²¹O in the p1/2–s1/2–d5/2 shell model with a surface delta force, spin 1/2

²¹O is modelled as two protons and seven neutrons outside an inert ¹²C core, in the finite basis of the orbits 0p1/2, 1s1/2 and 0d5/2 at ε = 0, 3.1 and 3.9 MeV. They interact only through the surface delta force −4πA δ(Ω₁₂), with all radial integrals set to 1 and A = 0.8 MeV for pairs of isospin 0 and 1.2 MeV for isospin 1. Bound E, the lowest of the 83 levels with spin I = 1/2 and either parity.

Bounds are rounded outwards (lower ones down, upper ones up). Gaps come from the printed numbers.

Diagonal elements of the interaction V, in MeV:
p1/2–p1/2, J = 0, 1: −1.20, −0.80
p1/2–s1/2, J = 0, 1: −1.60, −1.07 (T = 0) and 0, −0.80 (T = 1)
p1/2–d5/2, J = 2, 3: −1.60, −0.91 (T = 0) and 0, −1.03 (T = 1)
s1/2–s1/2, J = 0, 1: −1.20, −0.80
s1/2–d5/2, J = 2, 3: −0.64, −1.60 (T = 0) and −1.44, 0 (T = 1)
d5/2–d5/2, J = 0…5: −3.60, −1.30, −0.82, −0.73, −0.34, −1.14
Between J = 0 pairs in p1/2, s1/2, d5/2, V ≈ [−1.20, −1.20, −2.08; −1.20, −1.20, −2.08; −2.08, −2.08, −3.60].

Average over all determinants of protons (p1/2)², neutrons (p1/2)² (s1/2)² (d5/2)³. Pair counts times means of the unrounded V, isospin 0 then 1, are 3·(−0.800) + 3·(−1.200) for p1/2–p1/2, 2·(−1.200) + 6·(−0.600) for p1/2–s1/2, 3·(−1.200) + 9·(−0.600) for p1/2–d5/2, 1·(−1.200) for s1/2–s1/2, 6·(−0.600) for s1/2–d5/2 and 3·(−0.720) for d5/2–d5/2. With Σε = 17.9, this centroid, taken without regard to spin, is −10.06.

H is the sum over 36 pairs of V + (ε₁ + ε₂)/8, whose lowest eigenvalues, with their (J, T), are at least −5.286 (0⁺, 1), −1.684 (1⁺, 0), −1.409 (3⁺, 0) and −1.353 (2⁺, 1). So E ≥ 36·(−5.286) ≥ −190.30. By Sasaki's bound one pair state holds at most (9 − 1)/2 = 4 pairs, so filling the multiplets gives E ≥ 12·(−5.286) + 12·(−1.684) + 12·(−1.409) ≥ −100.55.

Minimizing ⟨H⟩ over two-body density matrices that obey necessary conditions gives a lower bound. Coupled to good angular momentum, the matrix has 30 entries, with ⟨I²⟩ = 3/4 and ⟨T²⟩ ≥ 35/4. D, Q and G require ⟨O†O⟩ ≥ 0 for O = aa, a†a† and a†a, and T1 and T2 require ⟨O†O + OO†⟩ ≥ 0 for a†a†a† and a†a†a, in blocks labelled by the rank, parity and isospin of O. Where a row's optimum clearly violates a block not yet imposed, one is named. The last row gives up isospin averaging, to fix exactly Z = 2 valence protons.
conditions | blocks, largest size | E ≥ | gap | violated eigenvalue | time
D | 16, 3 | −128.39 | 2822% | G(1⁺, 0): −5.8 | 20 ms
DQ | 32, 3 | −115.54 | 2504% | G(0⁻, 0): −3.5 | 30 ms
DG | 36, 3 | −22.91 | 217% | Q(1⁺, 0): −0.069 | 30 ms
DQG | 52, 3 | −22.80 | 215% | T2(1/2⁻, 1/2): −0.27 | 40 ms
+T1 | 75, 8 | −21.31 | 178% | T2(3/2⁺, 1/2): −0.14 | 80 ms
+T2 | 102, 24 | −18.75 | 115% | – | 0.2 s
+sharp Z | 110, 48 | −17.26 | 78% | – | 0.9 s
From above, diagonalization in the better parity sector (377 states, 70 ms) gives −14.11. So −17.26 ≤ E ≤ −14.11 MeV, with the lower bound from the +sharp Z row, whose own certificate isn't printed. Gaps to that upper bound are shares of 4.05 MeV, the trial state's gain below the centroid.

In the trial state, the DQG certificate's squares make up its gap of 8.69 MeV (G 80%, D 16%, Q 4%). Of its 20 G blocks, these matter most. Listed, from unrounded values, are the lowest eigenvalue at the DQ optimum, the MeV lost if the block is dropped, its squares' value in the trial state, and the main transitions in its leading square.
block | eigenvalue | loss | value | transitions
(3⁺, 0) | −1.79 | 8.0 | 1.85 | 43% d5/2→s1/2, 30% s1/2→d5/2, 27% d5/2→d5/2
(1⁺, 0) | −3.50 | 5.4 | 0.33 | 81% d5/2→d5/2, 18% p1/2→p1/2
(2⁻, 0) | −1.79 | 2.8 | 0.10 | 88% d5/2→p1/2, 12% p1/2→d5/2
(3⁻, 0) | −1.79 | 2.4 | 0.46 | 66% d5/2→p1/2, 34% p1/2→d5/2
(1⁻, 0) | −3.50 | 1.7 | 0.70 | 57% s1/2→p1/2, 43% p1/2→s1/2
(1⁺, 1) | −0.92 | 0.72 | 1.64 | 47% d5/2→d5/2, 39% s1/2→s1/2, 14% p1/2→p1/2
(3⁺, 1) | −0.29 | 0.48 | 1.78 | 54% d5/2→d5/2, 27% d5/2→s1/2, 19% s1/2→d5/2
(0⁻, 0) | −3.50 | 0.37 | 0.09 | 100% s1/2→p1/2

The orbits' occupations (uncertified), and the number of pairs in the fullest J = 0 isotriplet:
optimum | p1/2 | s1/2 | d5/2 | pairs
DQ | 2.00 | 2.00 | 5.00 | 23.60
DQG | 2.16 | 1.93 | 4.91 | 2.63
+T1 | 2.70 | 1.71 | 4.59 | 2.70
+T2 | 3.14 | 1.94 | 3.92 | 2.71
diagonalization | 3.29 | 1.24 | 4.47 | 2.64

The lowest level of each of these spins, with the same H, has these two lower bounds and upper bound:
I | DQG | +T2, proton number fixed exactly | E ≤
1/2 | −22.80 | −17.26 | −14.11
3/2 | −22.63 | −16.79 | −13.53
5/2 | −22.30 | −15.96 | −14.49
7/2 | −21.77 | −14.72 | −11.61
9/2 | −20.97 | −13.08 | −11.03
11/2 | −19.86 | −11.01 | −9.08
13/2 | −18.45 | −8.45 | −6.16
These figures can't order I = 1/2, 3/2 or 7/2 against I = 5/2. Above the I = 5/2 level, I = 9/2 lies at 1.41 to 4.93, I = 11/2 lies at 3.48 to 6.88 and I = 13/2 lies at 6.04 to 9.80 MeV.